The mixture A₆B₃ in a one-dimensional trap, with contact forces

Six bosons A of mass 2 and three bosons B of mass 3 move in ℝ, each with p²/2m + ½mx² (ħ = ω = 1). A pair at distance r has V = 0.1δ(r) for AA, V = −0.3δ(r) for AB and V = −0.1δ(r) for BB. E is the ground-state energy.

Bounds, including those on the pairs' levels, are rounded outwards (lower ones down, upper ones up). The gap and percentages come from the printed numbers.

The total mass is 12 + 9 = 21. Post's identity makes H − 1/2 a sum of pair terms ½wp² + ½kr² + V, with k = mm′/21 and w = (m + m′)²/(21mm′). For gδ(r) the lowest level is η√(wk), where 2Γ(¾ − η/2)/Γ(¼ − η/2) = −γ and γ = g/(w³k)^¼.
pair | number | k | w | √(wk) | γ | η | level ≥
AA | 15 | 4/21 | 4/21 | 0.1905 | 0.5250 | 0.7430 | 0.1415
AB | 18 | 2/7 | 25/126 | 0.2381 | −1.38026 | −0.8482 | −0.2020
BB | 3 | 3/7 | 4/21 | 0.2857 | −0.4287 | 0.2131 | 0.0608
So E ≥ 0.5 + 15 × 0.1415 − 18 × 0.2020 + 3 × 0.0608 = −0.8311.

The internal kinetic energy of A₆ and B₃ can be reshared, since any normalized mix of pᵢ − P/N, pⱼ − P′/N′ and two species' relative momentum is conjugate to r, with P and P′ their total momenta. A share s from N bosons of total mass M gives like pairs w = 4s/M, and n unlike pairs √w = Σ√(s(N − 1)²/Mn) + √((M + M′)²/21MM′n). A gives 0.17 (was 4/7) to AA and 0.83 (was 3/7) to AB; B gives 0.76 (was 4/7) to AB and 0.24 (was 3/7) to BB (20 ms to optimize).
pair | w, rounded down | √(wk) | γ | η | level ≥
AA | 0.17 × 1/3 ≥ 0.056666 | 0.1039 | 1.303 | 0.9646 | 0.1002
AB | [√(0.83 × 25/216) + √(0.76 × 2/81) + √(7/648)]² ≥ 0.30345 | 0.2944 | −1.0036 | −0.3467 | −0.1021
BB | 0.24 × 4/9 ≥ 0.10666 | 0.2138 | −0.6622 | 0.0129 | 0.0027
Now E ≥ 0.5 + 15 × 0.1002 − 18 × 0.1021 + 3 × 0.0027 = 0.1733.

From above take exp(−½Σar²), with a = 0.16 for AA, 0.58 for AB and 0.65 for BB. A pair has ⟨r²⟩ = (1/2)R and ⟨δ⟩ = 1/√(πR), where R is its resistance in a network of conductances a. Modes within A have stiffness 6 × 0.16 + 3 × 0.58 = 2.7 and within B have stiffness 6 × 0.58 + 3 × 0.65 = 5.43. Energies are rounded up.
pair | R | (1/4)a(1/m + 1/m′) | (1/4)kR | ⟨V⟩ | all such pairs
AA | 2/2.7 ≈ 0.7407 | 0.0400 | 0.0353 | 0.0656 | 2.1135
AB | (5/6)/2.7 + (2/3)/5.43 + 1/10.44 ≈ 0.5272 | 0.1209 | 0.0377 | −0.2331 | −1.3410
BB | 2/5.43 ≈ 0.3683 | 0.1084 | 0.0395 | −0.0929 | 0.1650
With the centre of mass, E ≤ 1.4375.

So 0.1733 ≤ E ≤ 1.4375. The gap 1.2642 is 23% of the trial state's Σ|⟨V⟩| = 5.46, and resharing closed 44% of Post's. Gaussians of the unrounded widths overshoot the reshared levels by totals of 0.2974 for AA, 0.9107 for AB and 0.0489 for BB, leaving 0.0072 for the trial state's extra kinetic energy and rounding. Attraction wins, as E is below the free 4.5. Without the trap this state has internal energy −0.389 or less, so some of the atoms bind by themselves.

Changing only AB gives:
V for AB | A's share to AB | Post | reshared | upper
0.3δ(r) | 0.53 | 7.006 | 7.028 | 8.043
−0.15δ(r) | 0.7 | 2.747 | 2.926 | 3.383
−0.6δ(r) | 0.94 | −13.388 | −7.856 | −3.515